Gap at charge neutrality of a Dirac cone in a rectangular superlattice with plane group pm

In the infinite plane, H = σ·p + U + mσz with p = −i∇ and

U = 0.2 C₁
m = 0.1 − 0.2 C₂ − 0.2 C₃
C₁ = cos y
C₂ = sin y
C₃ = cos x cos y

The coordinates are the phases of the reciprocal basis vectors b₁ and b₂, the second anticlockwise of the first, and energies are in units of ħ|b₁| times the cone's velocity. Reciprocal vectors G = (h, j) have integer entries, and |G|² = h² + 0.75j². Number the bands in order as …, −1, 1, …, continuing from the bare cones. Bound Δ = min E₁(k) − max E₋₁(k).

Bounds, including those on ‖W‖ and |k| below, are rounded outwards (lower ones down, upper ones up). Percentages and bounds on Δ come from the printed numbers.

Subdivision bounds the two entries of W = U + mσz: −0.35 ≤ 0.1 + 0.2 C₁ − 0.2 C₂ − 0.2 C₃ ≤ 0.55 and −0.55 ≤ −0.1 + 0.2 C₁ + 0.2 C₂ + 0.2 C₃ ≤ 0.35. So ‖W‖ ≤ 0.55.

H has no lowest level, so a truncated matrix A gives no bound by itself. In the window |E| < 0.62, and for |k| ≤ 0.662, an omitted wave keeps a margin d = |G| − 0.662 − 0.55 − 0.62. If every d is positive, the omitted block of H − E has an inverse between ±1/d, even while W is being switched on. So by the Schur complement, with N states kept, bands −1 and 1 lie between levels N/2 and N/2 + 1 of A − R and the same levels of A + R, where R = Σ W|p⟩⟨p|W/d over the omitted states. A bound counts only if it falls inside the window. Where a coarse search puts the edges:

states | least d | E₋₁ at (0, 0), in A | certified | E₁ at (0, 0), in A | certified
18 | (√3 − 0.662) − 1.17 ≈ −0.10 | −0.0990 | no bound | 0.0990 | no bound
42 | (√6.75 − 0.662) − 1.17 ≈ 0.77 | −0.09896 | [−0.09899, −0.09893] | 0.09896 | [0.09893, 0.09899]

The lattice's symmetries, with the spin turned to match and time reversed for each reflection, leave 1/2 of the zone, a quadrilateral with corners X = (1/2, 0), X′ = (−1/2, 0), S = (1/2, 1/2) and S′ = (−1/2, 1/2).

k | bare cones | E₋₁ | E₁
(0, 0) | 0, 0 | [−0.099, −0.098] | [0.098, 0.099]
(0, 1/2) | −0.43, 0.43 | [−0.354, −0.353] | [0.353, 0.354]
X | −0.50, 0.50 | [−0.436, −0.435] | [0.435, 0.436]
S | −0.66, 0.66 | [−0.500, −0.496] | [0.496, 0.500]

A is affine in k. On a triangle, the top Ritz value of A + R in the centre's states up to band −1 is convex, and so greatest at a corner. Six triangles give E₋₁ ≤ −0.017, as the worst cell keeps the better bound that the same test gave on a larger cell, from which it was cut:

corners | top Ritz value there | bound kept from a larger cell
(0, 0), X′, (−1/4, 1/8) | 0.006, −0.415, −0.223 | −0.017 on (0, 0), X′, (0, 1/4)
(0, 0), (−1/4, 1/8), (0, 1/4) | −0.045, −0.173, −0.190 | –
(0, 1/4), X′, S′ | −0.091, −0.358, −0.465 | –
(0, 1/4), S, S′ | −0.221, −0.411, −0.199 | –
X, (0, 0), (0, 1/4) | −0.422, −0.070, −0.131 | –
X, S, (0, 1/4) | −0.404, −0.465, −0.153 | –

For E₁, add to A − R a large multiple of the projector on the centre's states up to band −1. By its rank, the least eigenvalue is still at most the level that bounds E₁. That is concave, and so least at a corner. Six triangles give E₁ ≥ 0.016, as the worst cell keeps the better bound that the same test gave on a larger cell, from which it was cut:

corners | least eigenvalue there | bound kept from a larger cell
(0, 0), X′, (−1/4, 1/8) | −0.006, 0.415, 0.223 | 0.016 on (0, 0), X′, (0, 1/4)
(0, 0), (−1/4, 1/8), (0, 1/4) | 0.045, 0.173, 0.190 | –
(0, 1/4), X′, S′ | 0.090, 0.357, 0.464 | –
(0, 1/4), S, S′ | 0.221, 0.407, 0.194 | –
X, (0, 0), (0, 1/4) | 0.421, 0.070, 0.131 | –
X, S, (0, 1/4) | 0.403, 0.464, 0.152 | –

Conversely, E₋₁ ≥ −0.08890 at (−3/64, 0), found by the bisection below, and E₁ ≤ 0.08890 there too, so Δ ≤ 0.17780. The slack is the distance to that, as a share of its size. Now bisect the worst cell repeatedly, each half keeping its parent's bound if that is better.

triangles | max E₋₁ ≤ | min E₁ ≥ | Δ ≥ | slack | time
6 + 6 | −0.017 | 0.016 | 0.033 | 81% | 44 ms
24 + 24 | −0.0868 | 0.0867 | 0.1735 | 2.4% | 0.2 s
100 + 100 | −0.08883 | 0.08883 | 0.17766 | 0.079% | 0.9 s

So 0.17766 ≤ Δ ≤ 0.17780. Discarding the cells whose bounds rule them out puts the maximum within 0.072 of (−3/64, 0) and the minimum within 0.072 of (−3/64, 0), up to symmetry.